Three charges in a plane, odd under reflection: a lower bound from the local energy, built term by term

Particles 1, 2 and 3 move in the xy plane with masses 1, 4 and 0.5 and charges −1, −1 and 4, and their centre of mass is at rest. The distances of 1 and 2 from 3 are a and b, and from each other u. Throughout, ∇² stands for Σ∇ᵢ²/mᵢ and ∇f·∇g for Σ∇ᵢf·∇ᵢg/mᵢ, summed over the moving particles. E is the lowest level with orbital angular momentum 0 whose spatial wave function is odd under y → −y. In units with ħ = 1, in which the Coulomb energy of unit charges at unit distance is 1,
  H = −∇²/2 + V, with V = −4/a − 4/b + 1/u.
A large variational calculation gives E ≈ −2.6484 (computed), and the continuum for this symmetry starts at −128/81 (the symmetry rules out s orbitals). The task is to prove a lower bound without a basis set.

The configurations are |a − b| ≤ u ≤ a + b. The cosines of the triangle's angles at 1, 2 and 3 are c₁ = (a² + u² − b²)/(2au), c₂ = (b² + u² − a²)/(2bu) and c = (a² + b² − u²)/(2ab). The Cartesian coordinates x₁, y₁, x₂, y₂ are measured from 3. The lowest state is unique and has no nodes beyond those that its symmetry forces, so it is χ times a function of a, b and u, where χ = x₁y₂ − y₁x₂. As ∇²χ = 0, ∇²(χf) = χΔf, where Δf = ∇²f + 2∇χ·∇f/χ. Then
  |∇a|² = 3, |∇b|² = 9/4, |∇u|² = 5/4, ∇a·∇b = 2c, ∇a·∇u = c₁, ∇b·∇u = c₂/4, Δa = 9/a, Δb = 27/(4b), Δu = 15/(4u).

The local energy of φ = χ exp(−S) is
  W = Hφ/φ = V + ΔS/2 − |∇S|²/2.
For any state ψ of this form, integration by parts gives ⟨ψ|H − W|ψ⟩ = ∫|∇ψ − ψ∇φ/φ|²/2 ≥ 0, so E ≥ inf W (Barta's inequality). Here S must be finite inside the region. It may have cusps, but no kink across a surface, which would add a delta function to W. W is concave in the coefficients of S, so optimizing them is a convex problem with one constraint for each configuration, and only a few constraints are active. Adding a multiple of f to S changes W at the rate Δf/2 − ∇S·∇f. It can raise the best bound by at most its coefficient times the sum of these rates, weighted by the active constraints' Lagrange multipliers. Limits are for ε → 0⁺. Where W diverges, the constraint is that its leading coefficient is not negative, and the rates are those of that coefficient. The rates use the printed coefficients. Multipliers and optimized values are only computed. The multipliers add up to 1, apart from those where W diverges, and negligible ones are left out. “Proved” means that W ≥ the bound, with its denominators cleared, was verified rigorously for all configurations by Bernstein subdivision. Proved bounds are rounded down, and the gaps and their percentages come from the bounds and E as printed.

Start with S = αa + βb + γu, for which
  W = (9α − 8)/(2a) + (27β − 32)/(8b) + (15γ + 8)/(8u) − 3α²/2 − 9β²/8 − 5γ²/8 − 2αβc − αγc₁ − βγc₂/4.
With γ = 0, β = 1.19 and α = 0.9, E ≥ −5 is proved, which leaves a gap of 2.4 to the computed E.
At the optimum, the active constraints are:
  (1) a = 1/ε + 2, b = 2, u = 1/ε (particle 1 far away, in line on the same side of 3): W → −3α²/2 − 2αβ − αγ − 9β²/8 + βγ/4 − 5γ²/8 + 27β/16 − 2, multiplier 0.5
  (2) a = 2, b = 1/ε + 2, u = 1/ε (particle 2 far away, in line on the same side of 3): W → −3α²/2 − 2αβ + αγ − 9β²/8 − βγ/4 − 5γ²/8 + 9α/4 − 2, multiplier 0.5
  (3) a = 2 + ε, b = ε, u = 2 (particle 2 at 3, in line on the same side of 3): εW → 27β/8 − 4, multiplier 1.1
  (4) a = ε, b = 2 + ε, u = 2 (particle 1 at 3, in line on the same side of 3): εW → 9α/2 − 4, multiplier 0.87
Constraint (1) lies on a = 1/ε + ℓ, b = ℓ, u = 1/ε for some ℓ, where
  W → (27β − 32)/(8ℓ) − 3(α + 2β/3 + γ/3)²/2 − 11(β − γ)²/24.

Each new term comes from a scan of simple ones, with constants sized from the variational wave function. Every candidate in turn is added, with all the coefficients roughly optimized, and one is picked by how much of the gap it closes, with a penalty for a long Δf. The other candidates shown are sampled afterwards, favouring those that gain, but leaving out any that beat it or nearly tie. Pairs of the candidates shown are tried too, though some may be skipped. A pair is kept only if it looks clearly better than those tried that include the term picked and have no tiny coefficient. The search also tries dropping a term that it added earlier, or changing any constant in it. These tries are reported only when they are adopted.

Round 1. About 160 candidates are tried for a term δf, including these:
  f = b(u − a)/(1 + a + u).
  f = u(a − b)/(3 + a + b).
  f = 1/(5 + a + b + u), Δf = −9/(a(5 + a + b + u)²) − 27/(4b(5 + a + b + u)²) − 15/(4u(5 + a + b + u)²) + (13 + 8c + 4c₁ + c₂)/(5 + a + b + u)³.
  f = a²/(b + u), Δf = 24/(b + u) − 27a²/(4b(b + u)²) − 15a²/(4u(b + u)²) − 4a(2c + c₁)/(b + u)² + a²(7 + c₂)/(b + u)³.
  f = ab/(a + b), Δf = (27a⁴ + 25a³b + 28ab³ − 16abu² + 36b⁴)/(4ab(a + b)³).
One more from the sample is left out, because its weighted sum of rates is unreliable.
With all the coefficients optimized again:
  f | rates at (1), (2), (3), (4) | weighted sum | best δ | bound
  b(u − a)/(1 + a + u) | 0, 1.2, 0, −5 | −3.8 | no gain (meaning under about 1% of what is left to gain)
  u(a − b)/(3 + a + b) | 5.0, −6.3, −1.9, 2.5 | −0.57 | no gain
  1/(5 + a + b + u) | 0, 0, −0.042, −0.056 | −0.095 | no gain
  a²/(b + u) | −6.8, 0, −3.4, 0 | −7.1 | −0.16 | −4.33
  ab/(a + b) | −2.8, −2.8, 3.4, 4.5 | 4.9 | 0.086 | −4.53
Keep a²/(b + u), so that S = αa + βb + γu + δa²/(b + u).
With δ = −0.16, γ = 0.7, β = 1.09 and α = 0.9, E ≥ −4.41 is proved, which leaves a gap of 1.8.
At the optimum, the active constraints are:
  (1) a = 1/ε, b = 1/ε² + 1/ε, u = 1/ε² (both far away, in line on the same side of 3): W → −3α²/2 − 2αβ + αγ − 9β²/8 − βγ/4 − 5γ²/8, multiplier 0.74
  (2) a = 2/ε, b = 1/ε, u = 1/ε (both far away, in line on the same side of 3): W → −3α²/2 − 2αβ − αγ − 3αδ − 9β²/8 + βγ/4 − 2βδ − 5γ²/8 − γδ − 3δ²/2, multiplier 0.26
  (3) a = ε, b = 2 + ε, u = 2 (particle 1 at 3, in line on the same side of 3): εW → 9α/2 − 4, multiplier 0.64
  (4) a = ε, b = 0.27ε, u = 1.27ε (both at 3, in line on opposite sides of 3): the coefficient of 1/ε in W, multiplier 0.34

Round 2. About 160 candidates are tried for a term ηf, including these:
  f = 1/(5 + a + b + u).
  f = ln(2 + b), Δf = 27/(4b(2 + b)) − 9/(4(2 + b)²).
  f = ln(10 + a² + u²), Δf = (340 + 18a² + 4b² + 25u²)/(10 + a² + u²)².
  f = ab/(a + b).
  f = ln(3 + b + u), Δf = 27/(4b(3 + b + u)) + 15/(4u(3 + b + u)) − (7 + c₂)/(2(3 + b + u)²).
  f = (b − u)²/(1 + b + u)², Δf = 27(b − u)/(2b(1 + b + u)²) − 15(b − u)/(2u(1 + b + u)²) + (7 − c₂)/(1 + b + u)² − 27(b − u)²/(2b(1 + b + u)³) − 15(b − u)²/(2u(1 + b + u)³) − 8(b − u)/(1 + b + u)³ + 3(7 + c₂)(b − u)²/(1 + b + u)⁴.
  f = ln(3 + a² + u²), Δf = (102 + 18a² + 4b² + 25u²)/(3 + a² + u²)².
With all the coefficients optimized again:
  f | rates at (1), (2), (3), (4) | weighted sum | best η | bound
  1/(5 + a + b + u) | 0, 0, −0.056, −0.74 | −0.29 | −13 | −3.27
  ln(2 + b) | 0, 0, 0, 6.3 | 2.1 | 1.0 | −3.12
  ln(10 + a² + u²) | 0, 0, 0, 0 | 0 | no gain
  ab/(a + b) | −4.2, −2.2, 4.5, 6.2 | 1.3 | 0.042 | −4.31
  ln(3 + b + u) | 0, 0, 0, 4.7 | 1.6 | 1.6 | −3.31
  (b − u)²/(1 + b + u)² | 0, 0, 0, 0 | 0 | no gain
  ln(3 + a² + u²) | 0, 0, 0, 0 | 0 | no gain
Keep ln(2 + b), so that S = αa + βb + γu + δa²/(b + u) + η ln(2 + b).
With η = 1, δ = −0.35, γ = 0.54, β = 0.68 and α = 0.995, E ≥ −3.13 is proved, which leaves a gap of 0.48.
At the optimum, the active constraints are:
  (1) a = 1.45, b = 0.89, u = 1.46 (73° apart as seen from 3): multiplier 0.64
  (2) a = 0.7, b = 2.7, u = 2 (in line on the same side of 3): multiplier 0.19
  (3) a = 451.6, b = 1.6, u = 450 (in line on the same side of 3): multiplier 0.17
  (4) a = ε, b = 0.6ε, u = 1.6ε (both at 3, in line on opposite sides of 3): the coefficient of 1/ε in W, multiplier 0.034

Round 3. About 160 candidates are tried for a term ζf, including these:
  f = b(u − a)/(1 + a + u).
  f = (b − u)²/(1 + b + u)².
  f = (a − b)/(5 + u), Δf = 9/(a(5 + u)) − 27/(4b(5 + u)) − 15(a − b)/(4u(5 + u)²) + (c₂ − 4c₁)/(2(5 + u)²) + 5(a − b)/(2(5 + u)³).
  f = u²/(2 + a + b + u), Δf = 10/(2 + a + b + u) − 9u²/(a(2 + a + b + u)²) − 27u²/(4b(2 + a + b + u)²) − u(35 + 16c₁ + 4c₂)/(4(2 + a + b + u)²) + u²(13 + 8c + 4c₁ + c₂)/(2 + a + b + u)³.
  f = bu/(2 + a + b + u).
With all the coefficients optimized again:
  f | rates at (1), (2), (3), (4) | weighted sum | best ζ | bound
  b(u − a)/(1 + a + u) | −0.092, −3.2, 0.0055, 0 | −0.67 | −0.10 | −3.06
  (b − u)²/(1 + b + u)² | 0.28, −0.063, 0.011, 0 | 0.17 | 0.39 | −3.08
  (a − b)/(5 + u) | −0.11, 0.80, −0.0046, −0.23 | 0.073 | 0.32 | −3.11
  u²/(2 + a + b + u) | 0.024, 0.66, 0.58, 0 | 0.24 | 0.99 | −3.01
  bu/(2 + a + b + u) | 0.044, −0.50, −0.60, 0 | −0.17 | −0.35 | −3.09
Keep u²/(2 + a + b + u), so that S = αa + βb + γu + δa²/(b + u) + η ln(2 + b) + ζu²/(2 + a + b + u).
With ζ = 1, η = 0.9, δ = −0.37, γ = −0.05, β = 0.75 and α = 1.15, E ≥ −3.02 is proved, which leaves a gap of 0.37.
At the optimum, the active constraints are:
  (1) a = 2.02, b = 1.03, u = 1.89 (68° apart as seen from 3): multiplier 0.84
  (2) a = 1.3, b = 3.3, u = 2 (in line on the same side of 3): multiplier 0.16
  (3) a = ε, b = 1/ε + ε, u = 1/ε (particle 1 at 3, particle 2 far away, in line on the same side of 3): εW → 9α/2 − 9ζ/8 − 4, multiplier 0.14
  (4) a = ε, b = 0.54ε, u = 1.54ε (both at 3, in line on opposite sides of 3): the coefficient of 1/ε in W, multiplier 0.042

Round 4. About 150 candidates are tried for a term κf, including these:
  f = u(a − b)/(3 + a + b).
  f = ab/(10 + a + b), Δf = 27a/(4b(10 + a + b)) + 9b/(a(10 + a + b)) + 4c/(10 + a + b) − a(45 + 16c)/(4(10 + a + b)²) − b(15 + 4c)/(10 + a + b)² + ab(21 + 16c)/(2(10 + a + b)³).
  f = (a − b)³/(1 + u)², Δf = 27(a − b)²/(a(1 + u)²) − 81(a − b)²/(4b(1 + u)²) + 3(21 − 16c)(a − b)/(2(1 + u)²) − 15(a − b)³/(2u(1 + u)³) + 3(a − b)²(c₂ − 4c₁)/(1 + u)³ + 15(a − b)³/(2(1 + u)⁴).
  f = ln(30 + b² + u²), Δf = (840 + a² + 18b² + 22u²)/(30 + b² + u²)².
  f = ab/(a + b).
  f = b²/(5 + a + b + u), Δf = 18/(5 + a + b + u) − 9b²/(a(5 + a + b + u)²) − 15b²/(4u(5 + a + b + u)²) − b(63 + 32c + 4c₂)/(4(5 + a + b + u)²) + b²(13 + 8c + 4c₁ + c₂)/(5 + a + b + u)³.
  f = ln(10 + a + u), Δf = 9/(a(10 + a + u)) + 15/(4u(10 + a + u)) − (17 + 8c₁)/(4(10 + a + u)²).
With all the coefficients optimized again:
  f | rates at (1), (2), (3), (4) | weighted sum | best κ | bound
  u(a − b)/(3 + a + b) | −0.22, −0.27, 9, 0 | 1.0 | 0.040 | −2.97
  ab/(10 + a + b) | −0.016, −0.29, 4.5, 0 | 0.57 | 0.45 | −2.89
  (a − b)³/(1 + u)² | 0.82, 3.6, 14, 0 | 3.2 | 0.031 | −2.93
  ln(30 + b² + u²) | 0.073, −0.28, 0, 0 | 0.017 | 0.92 | −3.00
  ab/(a + b) | −0.32, −0.78, 4.5, 1.7 | 0.31 | 0.43 | −2.93
  b²/(5 + a + b + u) | 0.23, −1.4, −1.1, 0 | −0.18 | −1.0 | −2.93
  ln(10 + a + u) | −0.097, 0.029, 0, 0.57 | −0.053 | −1.1 | −2.96
Keep ab/(10 + a + b), so that S = αa + βb + γu + δa²/(b + u) + η ln(2 + b) + ζu²/(2 + a + b + u) + κab/(10 + a + b).
With κ = 0.4, ζ = 1.6, η = 1.26, δ = −0.29, γ = −0.34, β = 0.65 and α = 1.038, E ≥ −2.9 is proved, which leaves a gap of 0.25.
At the optimum, the active constraints are:
  (1) a = 2.45, b = 1.13, u = 2.16 (62° apart as seen from 3): multiplier 0.83
  (2) a = 0.84, b = 1.76, u = 0.92 (in line on the same side of 3): multiplier 0.1
  (3) a = 1/ε, b = 1.7, u = 1/ε + 1.7 (particle 1 far away, in line on opposite sides of 3): multiplier 0.05
  (4) a = 20, b = 28, u = 8 (in line on the same side of 3): multiplier 0.02
  (5) a = ε, b = 4.6 + ε, u = 4.6 (particle 1 at 3, in line on the same side of 3): εW → 9α/2 − 4761ζ/6272 + 207κ/146 − 4, multiplier 0.12
  (6) a = ε, b = 0.8ε, u = 1.8ε (both at 3, in line on opposite sides of 3): the coefficient of 1/ε in W, multiplier 0.1
Constraint (3) lies on a = 1/ε, b = ℓ, u = 1/ε + ℓ for some ℓ, where
  W → (108β − 108δ − 27ζ + 108κ − 128)/(32ℓ) + 27η/(8ℓ(2 + ℓ)) − 9η/(8(2 + ℓ)²) − 3(α − 2β/3 + γ/3 + 7δ/3 + ζ/6 − 2κ/3 − 2η/(3(2 + ℓ)))²/2 − 11(β + γ − 2δ + 0.5ζ + κ + η/(2 + ℓ))²/24.

Round 5. About 150 candidates are tried for a term νf, including these:
  f = (b − u)/(1 + b + u), Δf = 27/(4b(1 + b + u)) − 15/(4u(1 + b + u)) − 27(b − u)/(4b(1 + b + u)²) − 15(b − u)/(4u(1 + b + u)²) − 2/(1 + b + u)² + (7 + c₂)(b − u)/(1 + b + u)³.
  f = a²/(2 + a + b + u), Δf = 24/(2 + a + b + u) − 27a²/(4b(2 + a + b + u)²) − 15a²/(4u(2 + a + b + u)²) − a(21 + 8c + 4c₁)/(2 + a + b + u)² + a²(13 + 8c + 4c₁ + c₂)/(2 + a + b + u)³.
  f = 1/(2 + a + b + u), Δf = −9/(a(2 + a + b + u)²) − 27/(4b(2 + a + b + u)²) − 15/(4u(2 + a + b + u)²) + (13 + 8c + 4c₁ + c₂)/(2 + a + b + u)³.
  f = (a − b)²/(5 + u)², Δf = 18(a − b)/(a(5 + u)²) − 27(a − b)/(2b(5 + u)²) + (21 − 16c)/(2(5 + u)²) − 15(a − b)²/(2u(5 + u)³) + 2(a − b)(c₂ − 4c₁)/(5 + u)³ + 15(a − b)²/(2(5 + u)⁴).
  f = 1/(20 + a + b + u), Δf = −9/(a(20 + a + b + u)²) − 27/(4b(20 + a + b + u)²) − 15/(4u(20 + a + b + u)²) + (13 + 8c + 4c₁ + c₂)/(20 + a + b + u)³.
  f = ln(0.5 + b), Δf = 27/(4b(0.5 + b)) − 9/(4(0.5 + b)²).
  f = a²/(1 + b + u), Δf = 24/(1 + b + u) − 27a²/(4b(1 + b + u)²) − 15a²/(4u(1 + b + u)²) − 4a(2c + c₁)/(1 + b + u)² + a²(7 + c₂)/(1 + b + u)³.
With all the coefficients optimized again:
  f | rates at (1), (2), (3), (4), (5), (6) | weighted sum | best ν | bound
  (b − u)/(1 + b + u) | −0.070, −1.3, 0, −0.068, 0, 3.2 | 0.13 | 0.076 | −2.886
  a²/(2 + a + b + u) | −0.53, 0.62, 1.6, −1.8, 0, 0 | −0.33 | −0.51 | −2.836
  1/(2 + a + b + u) | 0.050, 0.011, 0, 0.0020, −0.036, −2.4 | −0.20 | −0.069 | −2.885
  (a − b)²/(5 + u)² | −0.0042, −0.16, 0, −0.011, −0.45, 0 | −0.074 | −1.1 | −2.876
  1/(20 + a + b + u) | 0.0032, −0.0017, 0, 0.0011, −0.0053, −0.024 | −0.00053 | −59 | −2.881
  ln(0.5 + b) | −0.48, −1.1, −0.72, −0.12, 0, 8.4 | 0.29 | 0.020 | −2.889
  a²/(1 + b + u) | −0.88, 1.2, 5.4, −3.1, 0, 0 | −0.40 | −0.11 | −2.879
Keep a²/(2 + a + b + u), so that S = αa + βb + γu + δa²/(b + u) + η ln(2 + b) + ζu²/(2 + a + b + u) + κab/(10 + a + b) + νa²/(2 + a + b + u).
With ν = −0.5, κ = 0.5, ζ = 1.5, η = 1.1, δ = −0.09, γ = −0.23, β = 0.69 and α = 0.99, E ≥ −2.844 is proved, which leaves a gap of 0.20.

In all, S = 0.99a + 0.69b − 0.23u − 0.09a²/(b + u) + 1.1 ln(2 + b) + 1.5u²/(2 + a + b + u) + 0.5ab/(10 + a + b) − 0.5a²/(2 + a + b + u)
gives E ≥ −2.844. The gap is 8.3% of the first one, and 18% of the binding energy. Optimized, all the terms give −2.836, and leaving out one that was added earlier would give:
  without a²/(b + u): −2.86
  without ln(2 + b): −3.41
  without u²/(2 + a + b + u): −3.09
  without ab/(10 + a + b): −2.95